Building Bazley's bound for ¹A₁, ³A₁ and ³B₂ in BHe₂⁷⁺ (isosceles triangle with apex angle 90°, R = 0.5 bohr)

Two electrons move in the continuum around fixed nuclei: He(1) and He(2) are each a distance R from B, at an angle of 90°, where R = 0.5. In atomic units Ĥ = h₁ + h₂ + 1/r₁₂, with h = −∇²/2 − 2/r_He(1) − 5/r_B − 2/r_He(2). Energies omit the nuclear repulsion, 2·10/0.5 + 4/0.7071 ≈ 45.657. The point group is C2v, with He(1) at (0, 0.35, −0.20), B at (0, 0, 0.16) and He(2) at (0, −0.35, −0.20). In each of the sectors ¹A₁ (totally symmetric), ³A₁ and ³B₂ (transforming like y), the levels are E₀ ≤ E₁ ≤ …, with each multiplet counted once. Which configurations carry the lower bound on E₀?

Bounds are rounded outwards (lower ones down, upper ones up). Gaps and percentages come from the printed numbers.

The states of h below −1.95 are counted by the eigenvalues above 1 of its Birman–Schwinger kernel. Expanding that in 1950 Sturmians, with a bound on the rest, shows that eigenvalue number 31 is at most 0.926, so there are only 30: 13×a₁ + 7×b₂ + 7×b₁ + 3×a₂. Gaussian orbitals |i⟩ approximate those, and 3×b₂ + 5×a₁ + a₂ + 2×b₁ more, marked °, allow for correlation. Bounds on their residuals prove h ≥ Σ eᵢ|i⟩⟨i| − 1.95(1 − P), where P projects on all 41. These are the main ones used below, with their radius about the centre of charge, their mean inverse distance from each kind of centre (which shows where they sit) and their e:

orbital | √⟨r²⟩ | ⟨1/r_He(1)⟩ | ⟨1/r_B⟩ | e
1a₁ | 0.350 | 2.14 | 4.98 | −20.676
2a₁ | 0.647 | 2.06 | 2.19 | −10.018
1b₂ | 0.661 | 2.19 | 1.83 | −9.919
3a₁ | 1.0 | 1.11 | 1.60 | −7.068
4a₁ | 1.3 | 1.11 | 1.02 | −4.731
2b₂ | 1.2 | 1.10 | 1.07 | −4.729
5a₁ | 1.4 | 0.92 | 0.96 | −4.359
3b₂ | 1.6 | 0.91 | 0.87 | −4.316
7a₁ | 2.0 | 0.62 | 0.79 | −3.521
7b₂ | 2.8 | 0.52 | 0.51 | −2.440
13a₁ | 3.4 | 0.39 | 0.47 | −2.101
8b₂° | 1.5 | 1.40 | 1.71 | −0.769
14a₁° | 1.5 | 1.82 | 1.71 | −0.762
9b₂° | 1.3 | 2.69 | 1.48 | −0.458
17a₁° | 1.3 | 1.56 | 3.34 | 0.506
10b₂° | 0.62 | 2.45 | 2.90 | 5.112
18a₁° | 0.56 | 2.34 | 5.45 | 6.053

Without repulsion a configuration has its bare energy, the sum of its e. A state with an electron outside P is only known to lie above −20.676 − 1.95 = −22.626, a ceiling on every bound from these orbitals. Bazley's projection restores part of the repulsion: by Cauchy–Schwarz, 1/r₁₂ is at least the operator that is (Q r₁₂ Q)⁻¹ on a set Q of configurations and 0 elsewhere, so that replacement lowers every level. A bound is set either by an eigenvalue of the matrix inside Q or by something left outside. Q starts from the lowest configuration. Each later step adds the lowest one outside if that holds the bound down, and otherwise the one that gains most at that step. The first few give a certificate: with their bare energies D on a diagonal and a rounded matrix M ≥ Q r₁₂ Q, completing squares in D + M⁻¹ − x leaves as many negative ones as there are eigenvalues below x. That is done with the exact M⁻¹ and shown rounded, without terms under 0.0005, and rounding M and x can leave it a little below the table's row for the same configurations. The conclusions use each table's last row, and not these short certificates.

¹A₁ has 18·19/2 (a₁⊗a₁) + 10·11/2 (b₂⊗b₂) + 9·10/2 (b₁⊗b₁) + 4·5/2 (a₂⊗a₂) = 281 configurations. From above, 256 correlated Gaussians give −38.3154, which leaves 3.0366 to recover from bare (1a₁)².

added to Q | its bare energy | bound set by | E₀ ≥ | recovered
(1a₁)² | −20.676 − 20.676 = −41.352 | Q's matrix | −39.008 | 77.2%
1a₁ 3a₁ | −20.676 − 7.068 = −27.744 | Q's matrix | −38.941 | 79.4%
1a₁ 2a₁ | −20.676 − 10.018 = −30.694 | Q's matrix | −38.897 | 80.8%
1a₁ 17a₁° | −20.676 + 0.506 = −20.170 | Q's matrix | −38.858 | 82.1%
1a₁ 7a₁ | −20.676 − 3.521 = −24.197 | Q's matrix | −38.827 | 83.2%
1a₁ 13a₁ | −20.676 − 2.101 = −22.777 | Q's matrix | −38.790 | 84.4%
1a₁ 18a₁° | −20.676 + 6.053 = −14.623 | Q's matrix | −38.772 | 85.0%
all 281 |  | Q's matrix | −38.543 | 92.5%

For the first three, with x = −38.905:

rows of M | rows of M⁻¹, to four decimals | diagonal of D + M⁻¹ − x
0.428  −0.111  −0.082 | 2.4624  0.2740  0.2866 | 0.0154
−0.111  0.937  0.058 | 0.2740  1.1037  −0.0640 | 12.2647
−0.082  0.058  0.649 | 0.2866  −0.0640  1.5828 | 9.7938

The quadratic form is about 12.265(v₂ + 0.022v₁ − 0.005v₃)² + 9.793(v₃ + 0.029v₁)² + 0.0008v₁². Outside Q nothing is below 1a₁ 4a₁ at −25.407, so E₀ ≥ −38.905, against the table's −38.897.

³A₁ has 18·17/2 (a₁⊗a₁) + 10·9/2 (b₂⊗b₂) + 9·8/2 (b₁⊗b₁) + 4·3/2 (a₂⊗a₂) = 240 configurations. From above, 256 correlated Gaussians give −29.1641, which leaves 1.5299 to recover from bare 1a₁ 2a₁.

added to Q | its bare energy | bound set by | E₀ ≥ | recovered
1a₁ 2a₁ | −20.676 − 10.018 = −30.694 | Q's matrix | −29.362 | 87.1%
2a₁ 3a₁ | −10.018 − 7.068 = −17.086 | Q's matrix | −29.346 | 88.1%
1a₁ 5a₁ | −20.676 − 4.359 = −25.035 | Q's matrix | −29.331 | 89.1%
1a₁ 4a₁ | −20.676 − 4.731 = −25.407 | Q's matrix | −29.321 | 89.7%
1a₁ 14a₁° | −20.676 − 0.762 = −21.438 | Q's matrix | −29.310 | 90.5%
1a₁ 18a₁° | −20.676 + 6.053 = −14.623 | Q's matrix | −29.300 | 91.1%
2a₁ 17a₁° | −10.018 + 0.506 = −9.512 | Q's matrix | −29.293 | 91.6%
all 240 |  | Q's matrix | −29.196 | 97.9%

For the first three, with x = −29.333:

rows of M | rows of M⁻¹, to four decimals | diagonal of D + M⁻¹ − x
0.751  −0.105  −0.117 | 1.3657  0.1174  0.1141 | 0.0047
−0.105  1.199  0.023 | 0.1174  0.8444  −0.0041 | 13.0914
−0.117  0.023  1.377 | 0.1141  −0.0041  0.7360 | 5.0340

The quadratic form is about 13.091(v₂ + 0.009v₁)² + 5.034(v₃ + 0.023v₁)² + 0.0011v₁². Outside Q nothing is below 1a₁ 3a₁ at −27.744, so E₀ ≥ −29.333, against the table's −29.331.

³B₂ has 18·10 (a₁⊗b₂) + 9·4 (b₁⊗a₂) = 216 configurations. From above, 256 correlated Gaussians give −29.0593, which leaves 1.5357 to recover from bare 1a₁ 1b₂.

added to Q | its bare energy | bound set by | E₀ ≥ | recovered
1a₁ 1b₂ | −20.676 − 9.919 = −30.595 | Q's matrix | −29.259 | 87.0%
1a₁ 3b₂ | −20.676 − 4.316 = −24.992 | Q's matrix | −29.231 | 88.8%
1b₂ 3a₁ | −9.919 − 7.068 = −16.987 | Q's matrix | −29.212 | 90.1%
1a₁ 9b₂° | −20.676 − 0.458 = −21.134 | Q's matrix | −29.203 | 90.6%
1a₁ 7b₂ | −20.676 − 2.440 = −23.116 | Q's matrix | −29.190 | 91.5%
1a₁ 8b₂° | −20.676 − 0.769 = −21.445 | Q's matrix | −29.181 | 92.1%
1a₁ 10b₂° | −20.676 + 5.112 = −15.564 | Q's matrix | −29.171 | 92.7%
all 216 |  | Q's matrix | −29.089 | 98.1%

For the first three, with x = −29.214:

rows of M | rows of M⁻¹, to four decimals | diagonal of D + M⁻¹ − x
0.749  −0.164  −0.118 | 1.3876  0.1456  0.1306 | 0.0066
−0.164  1.524  0.043 | 0.1456  0.6721  −0.0097 | 4.8941
−0.118  0.043  1.206 | 0.1306  −0.0097  0.8423 | 13.0693

The quadratic form is about 13.069(v₃ + 0.010v₁ − 0.001v₂)² + 4.894(v₂ + 0.030v₁)² + 0.0009v₁². Outside Q nothing is below 1a₁ 2b₂ at −25.405, so E₀ ≥ −29.214, against the table's −29.212.

Taking out of the full Q every configuration with an orbital of one symmetry lowers the bounds by:

orbitals | ¹A₁ | ³A₁ | ³B₂
a₁ | 2.809 (to bare (1a₁)²) | 1.498 (to bare 1a₁ 2a₁) | 1.506 (to bare 1a₁ 1b₂)
b₂ | 0.057 | 0.015 | 1.506 (to bare 1a₁ 1b₂)
b₁ | 0.041 | 0.008 | 0.008
a₂ | 0.002 | under 0.001 | 0.008

The full bounds took 31 s. In the vector that attains each (uncertified), the slack comes from the projected repulsion and from replacing h by e. Those two parts reach from the unrounded bound up to that vector's own true energy, and so need not add up to the gap to the Gaussians' upper bound. That gap is also given relative to the ionization energy (the ion's ground energy, from a separate trial function, less this level's upper bound: −20.669 + 38.315 = 17.646 for ¹A₁, −20.669 + 29.164 = 8.495 for ³A₁, −20.669 + 29.059 = 8.390 for ³B₂).

sector | leading weights | true − projected repulsion | ⟨h₁ + h₂⟩ − bare | gap
¹A₁ | (1a₁)² 0.995, 1a₁ 2a₁ 0.0018, 1a₁ 3a₁ 0.0015 | 2.9529 − 2.7302 = 0.2227 | 0.0209 | 0.2276 (1.3%)
³A₁ | 1a₁ 2a₁ 0.995, 1a₁ 5a₁ 0.0010, 1a₁ 4a₁ 0.00096 | 1.4871 − 1.4664 = 0.0207 | 0.0145 | 0.0319 (0.38%)
³B₂ | 1a₁ 1b₂ 0.996, 1a₁ 3b₂ 0.0023 | 1.4948 − 1.4759 = 0.0189 | 0.0136 | 0.0297 (0.35%)